Testing a 2-RDM bound against second-order perturbation theory: two N–H σ bonds and one lone pair of [H₂N···H···NH₂]⁻ with H1 1.05 Å from N2 and 1.71 Å from N5

The reacting complex [H₂N···H···NH₂]⁻, with H1 1.05 Å from N2 and 1.71 Å from N5, in a straight line. Bond lengths in Å: N2–H3 1.01. We keep 6 electrons in 5 localized RHF/cc-pVDZ orbitals, and freeze the other 14. Filled in the mean field: 1 = σ(N2–H3), 2 = σ(H1–N2), 3 = sp(N5). Empty: 4 = σ*(N2–H3), 5 = σ*(H1–N2).

H = Σ h_pq E_pq + ½ Σ (pq|rs)(E_pq E_rs − δ_qr E_ps), where E_pq = a_p†a_q + b_p†b_q, and a and b annihilate up and down electrons. Our bounds are for this finite model, defined by these rounded integrals, with h_pq = h_qp, (pq|rs) = (qp|rs) = (rs|pq) and all others zero. Repulsion integrals under 5 were replaced by their mean field. All energies are in millihartree.
h11 = −2632, h22 = −2793, h33 = −1924, h44 = −1664, h55 = −1700, h12 = −221, h13 = 15, h14 = −302, h15 = 66, h23 = −28, h24 = −52, h25 = 139, h35 = −64, h45 = 40
(11|11) = 748, (11|22) = 487, (11|33) = 194, (11|44) = 670, (11|55) = 414, (22|22) = 779, (22|33) = 275, (22|44) = 483, (22|55) = 650, (33|33) = 712, (33|44) = 191, (33|55) = 367, (44|44) = 659, (44|55) = 411, (55|55) = 644
(12|12) = 25, (14|14) = 167, (15|15) = 15, (24|24) = 26, (25|25) = 149, (35|35) = 36, (45|45) = 16
(11|12) = 32, (11|14) = 41, (11|15) = −8, (11|23) = −16, (11|24) = 31, (11|25) = −104, (11|34) = −5, (11|35) = 33, (22|12) = 27, (22|13) = −6, (22|14) = 126, (22|15) = −24, (22|23) = −13, (22|25) = −59, (22|35) = 55, (22|45) = 6, (33|14) = 15, (33|15) = −10, (33|23) = 7, (33|25) = 56, (33|34) = 11, (33|35) = −90, (33|45) = −7, (44|12) = 20, (44|14) = 27, (44|23) = −16, (44|24) = 20, (44|25) = −109, (44|35) = 32, (44|45) = 10, (55|12) = 14, (55|13) = −5, (55|14) = 101, (55|15) = −20, (55|25) = 22, (55|35) = 35, (55|45) = 7
(12|14) = 10, (12|15) = −16, (12|24) = 21, (12|25) = −9, (12|45) = −15, (14|23) = −8, (14|24) = −5, (14|25) = −53, (14|35) = 11, (14|45) = 6, (15|24) = −14, (15|25) = −5, (15|45) = 13, (23|25) = 22, (24|45) = −17, (25|45) = −7

To see why a bound on the energy E of the lowest singlet is loose, we weaken the correlation. Let F = Σ ε_p n_p, where ε is the diagonal of the Fock matrix, and replace H by F + λ(H − F). Does the bound get the energy right to second order in λ, and which conditions make it do so? The variational 2-RDM (two-electron reduced density matrix) lower bound, or bootstrap, is a semidefinite program. Its unknowns are the one- and two-body moments (expectation values), and it minimizes ⟨H⟩ under conditions that the true state meets. The moments that it finds, the minimizer, need not be those of any state. They can be taken real, and averaged over spin rotations. We start with the sum rules ⟨N⟩ = 6, ⟨E_pq N⟩ = 6⟨E_pq⟩ and ⟨S²⟩ = 0, and with ⟨O†O⟩ ≥ 0 for every O that removes two electrons (the P condition), adds two (Q) or moves one (G). At each step we try further conditions, shortlist them by their results, and from that list keep the cheapest that gains at least nine tenths as much as the best, as λ → 0 when we aim at weak coupling and otherwise at λ = 1.

For orbital 1, say, α1 = a1†a1, β1 = b1†b1, α1′ = 1 − α1, n1 = E11, m1 = 2 − n1, and z1 projects on zero occupation. A configuration lists the number of electrons in each orbital. The upper bound comes from a trial state, here the lowest singlet eigenvector, at −8715.882. Its main configurations, with their weights rounded down, are 22200 98.4%, 02220 0.81%, 20202 0.50%, 11211 0.15%, 22002 0.02%, 11220 0.02%. Numbers are computed in floating point unless they are called proved. Proved bounds are rounded outwards. Unproved energies and gains can be off by 1 in their last digit, as we round them so that they add up. Working uses the printed numbers, an expectation value given without working uses the unrounded moments, and a 0 may be a small number rounded.

The ε_p = h_pp + Σ_i [2(pp|ii) − (pi|pi)], summed over filled i, are −547, −515, −274, 831 and 962. The mean-field determinant has ⟨H⟩ = −8685.
Second-order perturbation theory lowers the energy by λ² times the sum over excitations of a squared matrix element divided by the rise in F. That is 167²/2756 ≈ 10.12 for 11→44, 149²/2954 ≈ 7.52 for 22→55, 4(53² − (−53)·(−14) + 14²)/2855 ≈ 3.17 for 12→45, 36²/2472 ≈ 0.52 for 33→55, 26²/2692 ≈ 0.25 for 22→44, 4·11²/2614 ≈ 0.19 for 13→45, 15²/3018 ≈ 0.07 for 11→55 and 0.04 for the rest, which add up to 21.88.

At λ = 1, ½ and ¼, the lowest singlet's energy less the determinant's, divided by λ², is −30.882, −25.500 and −23.532. The gaps that P, Q and G leave, divided by λ², are 0.867, 0.677 and 0.605. Their limit as λ → 0 comes from another semidefinite program, for the first- and second-order changes in the moments, and is 0.547. It isn't zero, so P, Q and G get even the second-order energy wrong.

Step 1. We aim at weak coupling, and look at λ = ¼, with the lowest eigenvector there as the trial state. We show a few of the moments, rounded, in units of 10⁻⁶. We mostly pick ones that differ a lot from the trial state's, or that a test below depends on.
moment | meaning | trial state | minimizer
m2 | holes in σ(H1–N2) | 458 | 466
z2 | σ(H1–N2) empty | 190 | 206
m1m2 | holes in σ(N2–H3) times holes in σ(H1–N2) | 78 | 178
m1n5 | holes in σ(N2–H3) times electrons in σ*(H1–N2) | 89 | 197
n4n5 | electrons in σ*(N2–H3) times electrons in σ*(H1–N2) | 81 | 212
E41² | a pair from σ(N2–H3) to σ*(N2–H3) | −32978 | −33810
E52² | a pair from σ(H1–N2) to σ*(H1–N2) | −27139 | −28097
Against the trial state, the minimizer changes the terms of H that move no electrons by +0.038. Among the others, it saves most on moving a pair from σ(H1–N2) to σ*(H1–N2) (−0.036), then a pair from σ(N2–H3) to σ*(N2–H3) (−0.035).
With K = n4 + n5 electrons excited, ⟨K(K − 1)⟩/⟨K⟩ would be 1 for double excitations alone. It is 1.00 in the trial state and 1.26 in the minimizer, whose excitations come in larger bunches.

To leading order, a double excitation's probability is the square of its amplitude, the moment that moves two electrons from given filled to given empty spin orbitals. So the sum of those squares, divided by half the number of excited electrons, should be at most 1 to that order. It is 0.999 in the trial state and 1.029 in the minimizer, which gets more amplitude than it pays for in excited electrons.

To find the numbered tests, we scan thousands of simple inequalities at the minimizer, and pick a few that it breaks, favouring short ones with a large estimated gain.

(1) X = β2′ + α5 − α2′ takes integer values, so X(X − 1) ≥ 0.
⟨½X(X − 1)⟩ = ⟨α2′ − α2′β2′ − α2′α5 + β2′α5⟩ = 233.2 − 206.4 − 232.7 + 203.5 = −2.4, which is impossible. The trial state gives 5.

Erdahl's T2 condition is ⟨O†O + OO†⟩ ≥ 0 for any sum O of products of a creator followed by two annihilators. The three-body terms cancel.
(2) This tests the amplitude for moving two electrons from σ(H1–N2) and σ*(N2–H3) to σ(N2–H3) and σ*(H1–N2) with the T2 operators u = b2†a2a5, v = b2†a1a4 and w = b1†a2a4, writing (u,v) for ⟨u†v + vu†⟩.
(u,u) = ⟨α2β2′α5 + α2′β2α5′⟩ = ⟨α2′ − α2′β2′ − α2′α5 + β2′α5⟩ = 233 − 206 − 233 + 204 = −2, which is already impossible
(v,v) = ⟨α1β2′α4 + α1′β2α4′⟩ = ⟨α1′ − α1′β2′ − α1′α4 + β2′α4⟩ = 323 − 50 − 323 + 54 = 4
(w,w) = ⟨β1′α2α4 + β1α2′α4′⟩ = ⟨α2′ − β1′α2′ + β1′α4 − α2′α4⟩ = 233 − 50 + 291 − 43 = 431
(u,v) = ⟨a2†a5†a4a1⟩ = 0
(u,w) = ⟨−a5†b1†b2a4⟩ = −60
(v,w) = ⟨−a2†b2†b1a1⟩ = −65
For O = 7u + 4v + w, (O,O) = 49(−2) + 16(4) + 431 + 56(0) + 14(−60) + 8(−65) = −963, which is impossible. The trial state gives 64.

T1 is like T2, but for products of three annihilators. T2′ extends T2 by letting each of its two squares add its own single annihilators, on any of the same orbitals, to O. Braces limit O to some orbitals. Three sets in braces give the orbitals for each of O's three factors. Doublet or quartet limits O to that spin.
A condition's cost is its number of Lagrange multipliers: one for an equation or inequality, and r(r + 1)/2 for each spin block with r rows, which makes 1000 for P, Q and G.
Several candidates are chosen in advance, with each factor on all the filled or all the empty orbitals. They include two blocks of T2′ that we already expect, together, to get the second order right. To search for good orbitals for another condition, we estimate the gains of many choices at the λ that we look at, solve with up to three of the most promising, and list the best at that λ. Other candidates may just take the orbitals of a numbered test. In all we solve with 18 conditions, and list 13.
condition | cost | gap/λ² at 1 | at ½ | at ¼ | as λ → 0
(1) for every choice of orbitals | 20 | 0.867 | 0.663 | 0.582 | 0.519
quartet T1 | 55 | 0.867 | 0.677 | 0.605 | 0.547
(2) for every choice of orbitals | 120 | 0.633 | 0.261 | 0.175 | 0.153
T1 on {1,2,3}{1,2,3}{4,5} | 192 | 0.416 | 0.146 | 0.114 | 0.116
T2 on {4,5}†{1,2,3}{1,2,3} | 192 | 0.867 | 0.677 | 0.605 | 0.547
T2′ on {1,2,3}†{4,5}{4,5} | 259 | 0.453 | 0.173 | 0.081 | 0.026
quartet T2 on {1,2,4,5} | 300 | 0.113 | 0.020 | 0.011 | 0.010
T2′ on {1,2}†{1,2}{4,5} | 336 | 0.389 | 0.109 | 0.078 | 0.067
T2′ on {4,5}†{1,2,3}{1,2,3} | 427 | 0.569 | 0.239 | 0.140 | 0.100
doublet T1 on {2,5}{1,2,3,4}{1,3,4,5} | 528 | 0.141 | 0.024 | 0.009 | 0.008
T1 on {2,5}{1,2,3,4}{1,3,4,5} | 573 | 0.141 | 0.024 | 0.009 | 0.008
T2′ on {1,2,3}†{4,5}{4,5} plus T2′ on {4,5}†{1,2,3}{1,2,3} | 686 | 0.447 | 0.166 | 0.073 | 0.000
T2 on {1,2,3}†{1,2,3}{4,5} | 837 | 0.358 | 0.083 | 0.047 | 0.037
The cheapest that gets the second order right, to these digits, is T2′ on {1,2,3}†{4,5}{4,5} plus T2′ on {4,5}†{1,2,3}{1,2,3}. We keep T2′ on {1,2,3}†{4,5}{4,5}.

Step 2. We aim at full strength, and look at λ = 1. The unit is now 10⁻⁵.
moment | meaning | trial state | minimizer
m1m2 | holes in σ(N2–H3) times holes in σ(H1–N2) | 210 | 486
m1n4 | holes in σ(N2–H3) times electrons in σ*(N2–H3) | 3482 | 3576
m1n5 | holes in σ(N2–H3) times electrons in σ*(H1–N2) | 224 | 529
n4n5 | electrons in σ*(N2–H3) times electrons in σ*(H1–N2) | 193 | 552
E41E52 | electrons from σ(N2–H3) to σ*(N2–H3) and from σ(H1–N2) to σ*(H1–N2) | 7131 | 7410
Against the trial state, the minimizer changes the terms of H that move no electrons by +0.84. Among the others, it saves most on moving two electrons from σ(N2–H3) and σ(H1–N2) to σ*(N2–H3) and σ*(H1–N2) (−0.32), then a pair from σ(H1–N2) to σ*(N2–H3) (−0.20), then a pair from σ(H1–N2) to σ*(H1–N2) (−0.17).
⟨K(K − 1)⟩/⟨K⟩ is 1.24, against 1.01 in the trial state.

(3) This tests the amplitude for moving a pair from σ(N2–H3) to σ(H1–N2) with the T1 operators u = a1b1a4, v = b1a2a5 and w = a2b2a4.
(u,u) = ⟨α1β1α4 + α1′β1′α4′⟩ = ⟨α4 + α1′β1′ − α1′α4 − β1′α4⟩ = 966 + 838 − 929 − 859 = 16
(v,v) = ⟨β1α2α5 + β1′α2′α5′⟩ = ⟨α5 + β1′α2′ − β1′α5 − α2′α5⟩ = 647 + 153 − 150 − 612 = 38
(w,w) = ⟨α2β2α4 + α2′β2′α4′⟩ = ⟨α4 + α2′β2′ − α2′α4 − β2′α4⟩ = 966 + 552 − 128 − 161 = 1229
(u,v) = ⟨−a2†a5†a4a1⟩ = −6
(u,w) = ⟨a2†b2†b1a1⟩ = 187
(v,w) = ⟨−a5†b1†b2a4⟩ = −166
For O = 5u − 3v − w, (O,O) = 25(16) + 9(38) + 1229 − 30(−6) − 10(187) + 6(−166) = −715, which is impossible. The trial state gives 432.

(4) This tests the amplitude for moving a pair from σ(N2–H3) to σ(H1–N2) with the T2 operators u = b2†a1a4, v = b2†a2a5 and w = b1†a2a4.
(u,u) = ⟨α1β2′α4 + α1′β2α4′⟩ = ⟨α1′ − α1′β2′ − α1′α4 + β2′α4⟩ = 935 − 153 − 929 + 161 = 14
(v,v) = ⟨α2β2′α5 + α2′β2α5′⟩ = ⟨α2′ − α2′β2′ − α2′α5 + β2′α5⟩ = 642 − 552 − 612 + 550 = 28
(w,w) = ⟨β1′α2α4 + β1α2′α4′⟩ = ⟨α2′ − β1′α2′ + β1′α4 − α2′α4⟩ = 642 − 153 + 859 − 128 = 1220
(u,v) = ⟨a2†a5†a4a1⟩ = 6
(u,w) = ⟨−a2†b2†b1a1⟩ = −187
(v,w) = ⟨−a5†b1†b2a4⟩ = −166
For O = 5u + 4v + w, (O,O) = 25(14) + 16(28) + 1220 + 40(6) + 10(−187) + 8(−166) = −940, which is impossible. The trial state gives 302.

We can ask that a few orbitals have a positive reduced density matrix, with only the electron numbers and spins that the other orbitals can complete. Its higher moments are new unknowns, shared with any other condition on those orbitals.
We solve with 10 conditions, and list 6.
condition | cost | gap/λ² at 1 | at ½ | at ¼ | as λ → 0
T1 on {1,2,3}{4,5}{4,5} | 84 | 0.396 | 0.135 | 0.064 | 0.020
T2′ on {4,5}†{1,2,3}{1,2,3} | 427 | 0.447 | 0.166 | 0.073 | 0.000
density matrix of {1,2,4,5} | 475 | 0.050 | 0.009 | 0.002 | 0.000
T2′ on {2,4,5}†{1,2}{4,5} | 606 | 0.255 | 0.077 | 0.034 | 0.010
all of T1 | 875 | 0.078 | 0.014 | 0.003 | 0.000
doublet T2 on {1,2,5}†{1,2,5}{2,4,5} | 903 | 0.224 | 0.058 | 0.026 | 0.007
The cheapest that gets the second order right, to these digits, is T2′ on {4,5}†{1,2,3}{1,2,3}. We keep the density matrix of {1,2,4,5}.

At λ = 1 the gap is now 0.050, and the error in the second-order energy has gone from 0.547 to 0.000. Leaving out each addition in turn would lose 0.008 and 0.403 at λ = 1. For comparison, P, Q and G would leave 0.083 with all of T1 at a cost of 875, or 0.001 with all of T2′ at a cost of 10455.

For the conditions that we kept, the Lagrange multipliers write H as a constant plus terms with nonnegative expectation values (a sum-of-squares certificate, too long to print). Rounding them and the trial state, checking in exact arithmetic and rounding the result outwards proves −8715.933 ≤ E ≤ −8715.881.
Evaluating the certificate in the trial state shows where the remaining gap is, rounded so as to add up: 0.002 in Q, 0.039 in G, 0.006 in T2′ on {1,2,3}†{4,5}{4,5} and 0.003 in the density matrix of {1,2,4,5}. The other condition has under 0.001.